First hole band in a continuum model of alternately twisted trilayer MoTe₂ at 3.7°

Take a moiré period of 5.5 nm and a mass of 0.6 mₑ, rounded so that a wave p = (h, j), in reciprocal vectors 60° apart, costs 110|p|² = 110(h² + hj + j²) meV. Summing over g = (1, 0), (−1, 1), (0, −1), and with illustrative couplings, one valley's holes see −22 Σ cos(g·r + 145°) in layer 1, −44 Σ cos(g·r − 145°) in layer 2 and −22 Σ cos(g·r + 145°) in layer 3. Tunnelling out of layer 2 multiplies by −13 Σ exp(iq·r), over q = (−1/3, −1/3), (2/3, −1/3), (−1/3, 2/3). Bloch vector k has p = k + G + K in layers 1 and 3 and k + G − K in layer 2, with K = (1/3, 1/3). G is any reciprocal vector. With bands E₁(k) ≤ E₂(k) ≤ …, bound the first one's width W and the gap Δ = min E₂ − max E₁, and test whether the band is topological.

Bounds not marked as approximate are rounded outwards (lower ones down, upper ones up), scaled squared distances up and margins down. Percentages and bounds on W and Δ come from the printed numbers.

The potential is at least −119.7 and the tunnelling at most 55.2 in norm, so H ≥ 110|p|² − 174.9. Using that on the waves beyond a cutoff, in the Schur complement, gives a lower matrix to set against Ritz's. At Γ and ±K, combine each wave with its turns by 120°, which takes (1, 0) to (−1, 1), and by 240°, weighted by 1, ωᵐ and ω²ᵐ, with ω = exp(2πi/3). H conserves this rotation index m, and the waves with |p|² ≤ 1/3 give these small matrices:

k | m | layer: diagonal entry | size of coupling | lowest level ≤ | with more waves
Γ | 0 | 1: 110/3 − 22 cos 145° ≈ 54.69; 2: 110/3 − 44 cos 145° ≈ 72.71; 3: 110/3 − 22 cos 145° ≈ 54.69 | 26, 26 | 25.9 | [22.5, 22.6]
Γ | 1 | 1: 110/3 − 22 cos 265° ≈ 38.58; 2: 110/3 − 44 cos 265° ≈ 40.50; 3: 110/3 − 22 cos 265° ≈ 38.58 | 13, 13 | 21.2 | [14.6, 14.7]
Γ | 2 | 1: 110/3 − 22 cos 25° ≈ 16.73; 2: 110/3 − 44 cos 25° ≈ −3.21; 3: 110/3 − 22 cos 25° ≈ 16.73 | 13, 13 | −14.1 | [−23.5, −23.4]
K | 0 | 1: 110/3 − 22 cos 145° ≈ 54.69; 2: 0; 3: 110/3 − 22 cos 145° ≈ 54.69 | 13√3, 13√3 | −14.6 | [−33.3, −33.2]
K | 1 | 1: 110/3 − 22 cos 25° ≈ 16.73; 3: 110/3 − 22 cos 25° ≈ 16.73 | 0 | 16.8 | [7.8, 7.9]
K | 2 | 1: 110/3 − 22 cos 265° ≈ 38.58; 3: 110/3 − 22 cos 265° ≈ 38.58 | 0 | 38.6 | [27.7, 27.8]
−K | 0 | 1: 0; 2: 110/3 − 44 cos 145° ≈ 72.71; 3: 0 | 13√3, 13√3 | −11.9 | [−17.0, −16.9]
−K | 1 | 2: 110/3 − 44 cos 25° ≈ −3.21 | – | −3.2 | [−21.4, −21.3]
−K | 2 | 2: 110/3 − 44 cos 265° ≈ 40.502 | – | 40.6 | [27.4, 27.5]

In the whole zone |k| ≤ 1/√3, and one lower matrix serves for all levels below 14 if the omitted waves lie higher:

waves | omitted waves at least | upper − lower for E₁ and E₂ at the corners
36 | 110(√(13/3) − 1/√3)² − 174.9 ≈ 74 | up to about 7.8
63 | 110(√(19/3) − 1/√3)² − 174.9 ≈ 239 | up to about 0.19
108 | 110(√(31/3) − 1/√3)² − 174.9 ≈ 590 | up to about 0.0013

The rotations and a mirror with complex conjugation leave 1/6 of the zone, a triangle with corners Γ = (0, 0), K′ = (2/3, −1/3) and K = (1/3, 1/3) (K′ is equivalent to −K). Cut it into cells, and let μ ≤ E₁ be the lower matrix's least eigenvalue. For any point c, μ − 110|k − c|² is concave in k, so its least value at the corners bounds the whole cell. With rounded entries, four triangles give E₁ ≥ −36.7:

corners | μ there | c | 110 × squared distance to c | least difference
Γ, (1/3, −1/6), (1/6, 1/6) | −23.5, −24.4, −28.6 | (0.18, 0.08) | 5.9, 5.2, 0.8 | −29.6
(1/6, 1/6), (1/3, −1/6), K | −28.6, −24.4, −33.3 | (0.33, 0.16) | 2.9, 11.7, 3.4 | −36.7
(1/3, −1/6), (1/2, 0), K | −24.4, −28.5, −33.3 | (0.33, 0.16) | 11.7, 3.1, 3.4 | −36.7
(1/3, −1/6), K′, (1/2, 0) | −24.4, −21.4, −28.5 | (0.45, −0.05) | 4.5, 7.3, 0.9 | −29.4

From above, freeze each cell's lowest state at its centre. Its energy is convex in k, so the corners prove E₁ ≤ −15.9:

corners | frozen state's energy there
Γ, (1/3, −1/6), (1/6, 1/6) | −19.3, −21.4, −24.3
(1/6, 1/6), (1/3, −1/6), K | −27.9, −16.0, −29.0
(1/3, −1/6), (1/2, 0), K | −15.9, −27.9, −29.1
(1/3, −1/6), K′, (1/2, 0) | −21.1, −17.4, −24.5

E₂ is bounded from below like E₁, after adding to the lower matrix a large multiple of the projector on the centre's lowest state, which has rank one. Conversely, E₁ ≤ −33.259 at K, E₁ ≥ −21.383 at K′ and E₂ ≤ −16.975 at −K, so Δ ≤ 4.408 and W ≥ 11.876. The slack is the distance to that, as a share of it. Now bisect the worst cell repeatedly, each half keeping its parent's bound if that is better. Here the corner values and distances aren't rounded.

triangles, at most | min E₁ ≥ | max E₁ ≤ | min E₂ ≥ | W ≤ | slack | time
4 | −36.5 | −15.9 | −17.7 | 20.6 | 73% | 0.7 s
16 | −33.28 | −21.09 | −16.98 | 12.19 | 2.6% | 2.7 s
64 | −33.279 | −21.381 | −16.976 | 11.898 | 0.19% | 4.0 s

So 11.876 ≤ W ≤ 11.898 and 4.405 ≤ Δ ≤ 4.408 meV. The band is isolated, with Δ/W ≥ 0.37, and has m = 2, 0 and 1 at Γ, K and −K. Up to sign, their sum is the Chern number modulo 3, so that is a multiple of 3, perhaps zero.

As the bias (half of which is added to layer 1, and half taken from the last layer) varies from its 0 meV, these are the lowest state's m and the least margin by which it lies below the next:

bias | Γ | K | −K
0 | 2, by 35 | 0, by 41 | 1, by 4.3
5 | 2, by 33 | 0, by 40 | 1, by 3.8
15 | 2, by 29 | 0, by 35 | 1, by 0.82
40 | 2, by 19 | 0, by 24 | 0, by 10
80 | 2, by 16 | 0, by 5.6 | 0, by 28

So bands 1 and 2 touch at −K between 15 and 40.